Temple's inequality for a linear rotor in an axial field

A linear rotor has H = L² + V with V = 4 cos θ − 2 cos³θ, in units of its rotational constant. E₀ is its lowest energy. Enclose E₀ from the mean and variance of H in simple states, with a proved bound on the next level.

Bounds are rounded outwards (lower ones down, upper ones up), and energy variances are rounded up. Gaps and percentages come from the rounded numbers as printed.

The ground state has no node, so work among functions of θ alone. Here ∇²ψ = ψ″ + ψ′ cot θ, with weight sin θ. With c = cos θ ∈ [−1, 1], V = 4c − 2c³.

Let E₁ be the next level in this sector. Without V, level n is n(n + 1). Since
  V + 11/5 = −2c³ + 4c + 11/5 = (c + 4/5)²(44/15 − 2c) + (4/15)(c + 11/10)² ≥ 0
min–max gives E₁ ≥ 2 − 11/5 = −1/5.

If E₁ ≥ ρ, then (H − E₀)(H − ρ) ≥ 0, so a state of mean energy η < ρ and variance σ² gives Temple's bounds η − σ²/(ρ − η) ≤ E₀ ≤ η. Take ρ = −1/5.

For ψ = 1 − c, (H + 1)ψ = 2c⁴ − 2c³ − 4c² + c + 1. Averaging over the normalized measure, ⟨cⁿ⁺²⟩/⟨cⁿ⟩ = (n + 1)/(n + 3) and odd moments vanish, so ⟨c²⟩ = 1/3, ⟨c⁴⟩ = 1/5, ⟨c⁶⟩ = 1/7 and ⟨c⁸⟩ = 1/9. Then
  ‖ψ‖² = ⟨c² − 2c + 1⟩ = 1/3 + 1 = 4/3
  (ψ, (H + 1)ψ) = ⟨−2c⁵ + 4c⁴ + 2c³ − 5c² + 1⟩ = 4/5 − 5/3 + 1 = 2/15
  ‖(H + 1)ψ‖² = ⟨4c⁸ − 8c⁷ − 12c⁶ + 20c⁵ + 16c⁴ − 12c³ − 7c² + 2c + 1⟩ = 4/9 − 12/7 + 16/5 − 7/3 + 1 = 188/315
so η = −1 + (2/15)/(4/3) = −9/10 and σ² = (188/315)/(4/3) − (1/10)² = 919/2100. Thus E₀ ≥ −9/10 − (919/2100)/(−1/5 + 9/10) = −1121/735 > −1.5252.

For ψ = 1 − 7c/6 + c²/3, (H + 1)ψ = −2c⁵/3 + 7c⁴/3 − 2c³/3 − 7c²/3 + c/2 + 1/3. With ⟨c¹⁰⟩ = 1/11 as well,
  ‖ψ‖² = ⟨c⁴/9 − 7c³/9 + 73c²/36 − 7c/3 + 1⟩ = 1/45 + 73/108 + 1 = 917/540
  (ψ, (H + 1)ψ) = ⟨−2c⁷/9 + 14c⁶/9 − 65c⁵/18 + 7c⁴/3 + 20c³/9 − 101c²/36 + c/9 + 1/3⟩ = 2/9 + 7/15 − 101/108 + 1/3 = 47/540
  ‖(H + 1)ψ‖² = ⟨4c¹⁰/9 − 28c⁹/9 + 19c⁸/3 − 100c⁶/9 + 5c⁵ + 19c⁴/3 − 25c³/9 − 47c²/36 + c/3 + 1/9⟩ = 4/99 + 19/27 − 100/63 + 19/15 − 47/108 + 1/9 = 4133/41580
so η = −1 + (47/540)/(917/540) = −870/917 and σ² = (4133/41580)/(917/540) − (47/917)² < 0.056. Thus E₀ ≥ −870/917 − 0.056/(−1/5 + 870/917) > −1.0236.

So −1.0236 ≤ E₀ ≤ −0.9487, a gap of 6.1% of the zero-point energy (1.22). Numerically (uncertified) E₀ ≈ −0.95328. On the same scale the lower bounds −1.5252 and −1.0236 miss it by 47% and 5.8%, and the upper bounds −0.9000 and −0.9487 by 4.4% and 0.38%. With the numerical E₁ ≈ 2.568 for ρ, the last state would give about −0.96467 (uncertified).